Hydrogen in a hard sphere with an electric field and a magnetic field

In atomic units and without spin, H = ½(p + A)² − 1/r + 0.4z, with A = 0.2(−y, x, 0), in the continuum ball r < 3, with ψ = 0 at its wall. Enclose E, the lowest level with L_z = −1. Levels are counted within that sector.

Bounds are rounded outwards (lower ones and floors down, upper ones up). Gaps come from the printed numbers.

Split off U = 0.4z + 0.02(x² + y²), which is at least −1.2 in the ball. The rest, including 0.2L_z, separates, and local energies bound its first levels:
level | orbital | at least | with U = −1.2
1 | 2p | 0.281 | −0.919
2 | 3d | 1.092 | −0.108
3 | 4f | 2.003 | 0.803
4 | 3p | 2.316 | 1.116
5 | 5g | 3.037 | 1.837

Try f = r(3 − r)Y(1, −1), where Y(ℓ, m) are normalized spherical harmonics with Condon–Shortley signs.
  zY(1, −1) = r[(√5/5)Y(2, −1)], and ⟨r⟩ = 15/8.
  (x² + y²)Y(1, −1) = r²[(4/5)Y(1, −1) − (2√14/35)Y(3, −1)], and ⟨r²⟩ = 15/4.
With ⟨½p²⟩ = 7/6 and ⟨1/r⟩ = 7/12, E ≤ 7/6 − 7/12 − 0.2 + 0.06 ≤ 0.444, and the variance is 0.6318. Temple's bound E ≥ ⟨H⟩ − variance/(ρ − ⟨H⟩) needs a floor ρ under level 2 but above ⟨H⟩, and −0.108 is too low.

To raise it, replace U by sU − 1.2(1 − s), so that every level rises with s. A floor ρ for one level then stays valid at larger s. There, each negative root of (H − ρ)v = μ(H − ρ)²v in a basis gives a floor ρ + 1/μ for one of the levels below (Lehmann). With 105 polynomials, and each s chosen beforehand from their Ritz values:
s | floor used | new floors, from level 1 | seconds, given the matrices
0.55 | 1.837 for level 5 | −0.269, 0.561, 1.483, 1.792 | 0.005
0.75 | 1.792 for level 4 | −0.050, 0.796, 1.727 | 0.004
1 | 1.727 for level 3 | 0.211, 1.084 | 0.004
With ρ = 1.084 as the floor for level 2, the single function f gives about 0.4433 − 0.6318/0.6407, so E ≥ −0.55. Three orthogonal functions, each normalized, do better:
function | row of H | row of H² | coefficient
r(3 − r)Y(1, −1) | 0.443, 0.523, 0.346 | 0.8284, 2.9996, 0.7060 | 20
r(3 − r)(r − 15/8)Y(1, −1) | 0.523, 2.740, 0.161 | 2.9996, 14.7771, 1.1265 | −4
r²(3 − r)Y(2, −1) | 0.346, 0.161, 1.352 | 0.7060, 1.1265, 3.9289 | −1
That mixture has ⟨H⟩ ≈ 126.16/417 ≈ 0.303, ⟨H²⟩ ≈ 72.5585/417 ≈ 0.1740 and variance 0.0822, so 0.19 ≤ E ≤ 0.31.

Lehmann's lower bound is Temple's for the best mixture. Here it and Ritz's upper bound use polynomials in r, x, y and z that vanish at the wall, and Δ ≈ 0.873 is the distance to level 2.
degree | functions | Lehmann from 1.084 | Ritz | gap/Δ | seconds, given the matrices
2 | 1 | −0.55 | 0.45 | 1.1 | 0.003
3 | 3 | 0.198 | 0.245 | 0.054 | 0.003
4 | 6 | 0.2099 | 0.2150 | 0.0058 | 0.003
5 | 10 | 0.21163 | 0.21208 | 5.2e-4 | 0.003
6 | 15 | 0.211848 | 0.211891 | 4.9e-5 | 0.003
8 | 28 | 0.21187967 | 0.21188003 | 4.1e-7 | 0.004
The first floor, −0.108, is below E itself.

The best function has ⟨z⟩ ≈ −0.570 (f has 0) and ⟨x² + y²⟩ ≈ 2.32 (f has 3.00), and its largest weights are 0.8702 on Y(1, −1), 0.1228 on Y(2, −1), 0.0067 on Y(3, −1), 2.0e-4 on Y(4, −1) and 3.9e-6 on Y(5, −1) (uncertified).

Scaling the applied fields:
factor | steps in s | level 2's floor before | after | lower | upper
0.1 | 1 | 1.152 | 1.272 | 0.46053 | 0.46054
0.3 | 1 | 0.872 | 1.232 | 0.41486 | 0.41487
0.7 | 1 | 0.312 | 1.149 | 0.30683 | 0.30684
1 | 3 | −0.108 | 1.084 | 0.21187 | 0.21189
1.3 | 3 | −0.528 | 1.019 | 0.10588 | 0.10589